Gap of a deformed AKLT model on a decorated snub square lattice

Put a spin 5/2 on each vertex of degree 5 of the snub square lattice (the hubs), and 2 spins 1 along each edge. Ω is the valence-bond state with one spin-½ singlet on each bond, and with its amplitudes multiplied by √6/3 for each spin 1 in the state Sᶻ = 0. H sums, over neighbouring pairs, the projector on their states that never occur in Ω, which is its unique ground state. Bound the gap Δ on all large tori.

All bounds and ranges are rounded outwards (lower limits down, upper ones up).

A star is a hub with ℓ sites on each leg. Its zero-energy states are labelled by a free spin ½ at the end of each leg. Their Gram matrix is the hub's symmetrizer, with each site multiplying its leg's σᶻ by −1/2 and σˣ, σʸ by −1/4. Normalized to mean 1, it has the eigenvalues
ℓ = 1: 123/160 (×10), 141/160 (×8), 173/160 (×8), 523/480 (×2), 317/240 (×2), 91/48 (×2)
ℓ = 2: 7815/8192 (×10), 3939/4096 (×8), 0.9746 (×2), 2123/2048 (×8), 1613/1536 (×2), 931/768 (×2)

Neighbouring stars share 2ℓ − 2 sites. Let δ be the cosine of the least nonzero angle between their zero-energy spaces, which such Gram matrices determine. The projectors P on the stars' excited states obey {P,P′} ≥ −δ(P + P′), and other pairs commute. So ΣP has a gap of at least 1 − 5δ:
ℓ | shared sites b | (1/2)ᵇ, for comparison | δ ≤ | 1 − 5δ ≥ | seconds
2 | 2 | 0.250 | 0.251 | −0.255 | 0.8

Upper bound. Act on Ω with Σ(−1)ⁱuᵢOᵢ over the spins 1 of one edge, which by symmetry gives a state orthogonal to it. On that edge and its two hubs, Ω is an unknown mixture within 25 zero-energy states, so the trial energy lies between the extreme eigenvalues of a problem of that size:
O | u | trial energy
Sᶻ | 1, 1 | 0.19 to 0.5
S⁺ | 1, 1 | 0.385 to 0.779

So Δ ≤ 0.5, and these stars overlap too little to prove a gap.